Ground state of a quantum tree with four Dirichlet ends

The wires are AB, DE, DF, KL, BO of length 1; AC, HK, KM, BO, CO of length 2; CD, DG, GH, GJ, HI, AO of length 3. On each, the Hamiltonian is −d²/dx². At an end marked O, ψ = 0. At the vertices A to M, ψ is continuous and its outgoing slopes add up to zero. Bound the lowest level λ₁.

Bounds are rounded outwards (lower ones down, upper ones up), and the tabulated energies are rounded up. Gaps come from the printed bounds.

The total length is 33, and cutting CD, DE, DF, DG, GH, GJ, HI, HK, KL or KM would isolate a part from O, so rearrangement onto an interval with one free end gives λ₁ ≥ π²/4356 ≥ 0.00226.

The torsion function w solves −w″ = 1. Its vertex values, named after the vertices, obey Σ(own − neighbour's)/ℓ = Σℓ/2, summed over a vertex's wires, of lengths ℓ:

11A − 6B − 3C = 18
−2A + 5B = 4
−3A + 8C − 2D = 21
−C + 8D − 3E − 3F − G = 12
−2D + 2E = 1
−2D + 2F = 1
−2D + 6G − 2H − 2J = 27
−2G + 7H − 2I − 3K = 24
−2H + 2I = 9
−2G + 2J = 9
−H + 4K − 2L − M = 5
−2K + 2L = 1
−K + M = 2

So (A, B, C, D, E, F, G, H, I, J, K, L, M) = (1896, 872, 4356, 13089, 13160, 13160, 19692, 23739, 24378, 20331, 24875, 24946, 25159)/142.

wire | ℓ | w, with x from the first end | maximum | ∫w | ∫w²
AB | 1 | 948/71 − 953x/142 − x²/2 | 13.35 at A | 9.83 | 101.0
AC | 2 | 948/71 + 686x/71 − x²/2 | 30.68 at C | 44.69 | 1048.9
CD | 3 | 2178/71 + 22x − x²/2 | 92.18 at D | 186.53 | 12543.5
DE | 1 | 13089/142 + x − x²/2 | 92.68 at E | 92.51 | 8558.0
DF | 1 | 13089/142 + x − x²/2 | 92.68 at F | 92.51 | 8558.0
DG | 3 | 13089/142 + 17x − x²/2 | 138.7 at G | 348.53 | 41031.5
GH | 3 | 9846/71 + 11x − x²/2 | 167.2 at H | 461.03 | 71052.4
GJ | 3 | 9846/71 + 3x − x²/2 | 143.2 at J | 425.03 | 60221.7
HI | 3 | 23739/142 + 3x − x²/2 | 171.7 at I | 510.53 | 86885.1
HK | 2 | 23739/142 + 5x − x²/2 | 175.2 at K | 343.02 | 58841.7
KL | 1 | 24875/142 + x − x²/2 | 175.7 at L | 175.51 | 30803.6
KM | 2 | 24875/142 + 2x − x²/2 | 177.176 at M | 353.02 | 62311.8
AO | 3 | 948/71 − 419x/142 − x²/2 | 13.35 at A | 22.28 | 210.3
BO | 1 | 436/71 − 801x/142 − x²/2 | 6.141 at B | 3.15 | 13.1
BO | 2 | 436/71 − 147x/71 − x²/2 | 6.141 at B | 6.81 | 29.5
CO | 2 | 2178/71 − 1018x/71 − x²/2 | 30.68 at C | 31.34 | 648.1

For a positive function, the least value of −w″/w is a lower bound (Barta), so λ₁ ≥ 1/max w ≥ 0.005644. As a trial state, w gives λ₁ ≤ ∫w/∫w² ≈ 3106.3/442858, at most 0.007015.

A bound on λ₂ comes from the trace of the Green function. Between vertices it is the inverse R of the conductance matrix, and 71R has the lower triangle

A: 60
B: 24 38
C: 30 12 86
D: 30 12 86 299
E: 30 12 86 299 370
F: 30 12 86 299 299 370
G: 30 12 86 299 299 299 512
H: 30 12 86 299 299 299 512 725
I: 30 12 86 299 299 299 512 725 938
J: 30 12 86 299 299 299 512 512 512 725
K: 30 12 86 299 299 299 512 725 725 512 867
L: 30 12 86 299 299 299 512 725 725 512 867 938
M: 30 12 86 299 299 299 512 725 725 512 867 867 1009

Setting ψ = 0 at all vertices lowers no level, and reduces Σ1/λₙ by T = Σℓ(Rᵤᵤ + Rᵤᵥ + Rᵥᵥ)/3 = (122 + 352 + 1413 + 968 + 968 + 3330 + 5247 + 5247 + 7164 + 4634 + 2672 + 5486 + 180 + 38 + 76 + 172)/213 = 38069/213. It leaves the lowest levels π²/9 and π²/9. So 1/λ₁ ≤ T + 9/π², or λ₁ ≥ 0.005566, and 1/λ₂ ≤ T + 18/π² − 1/0.007015, or λ₂ ≥ 0.0263.

The energy of w is 3106.3/442858 ≈ 0.007014, and its variance is 33/442858 − 0.007014² ≈ 2.532×10⁻⁵. Temple's bound is 0.007014 − 2.532×10⁻⁵/(0.0263 − 0.007014), so λ₁ ≥ 0.005701, above Barta's 0.005644. Each further step solves −v″ = w and replaces w by v. The table gives its energy and variance, and Temple's bound both with λ₂ ≥ 0.0263 and with λ₂ ≥ 0.0641, which an exact count of levels proves.

step | upper | variance | lower, with 0.0263 | with 0.0641 | smaller gap/upper | time so far
1 | 0.0070143 | 2.532×10⁻⁵ | 0.005701 | 0.006570 | 6.3% | <1 ms
2 | 0.006883981 | 5.8×10⁻⁸ | 0.0068809 | 0.0068829 | 0.016% | 3 ms
3 | 0.0068831283 | 5.42×10⁻¹⁰ | 0.0068831003 | 0.0068831188 | 0.00014% | 5 ms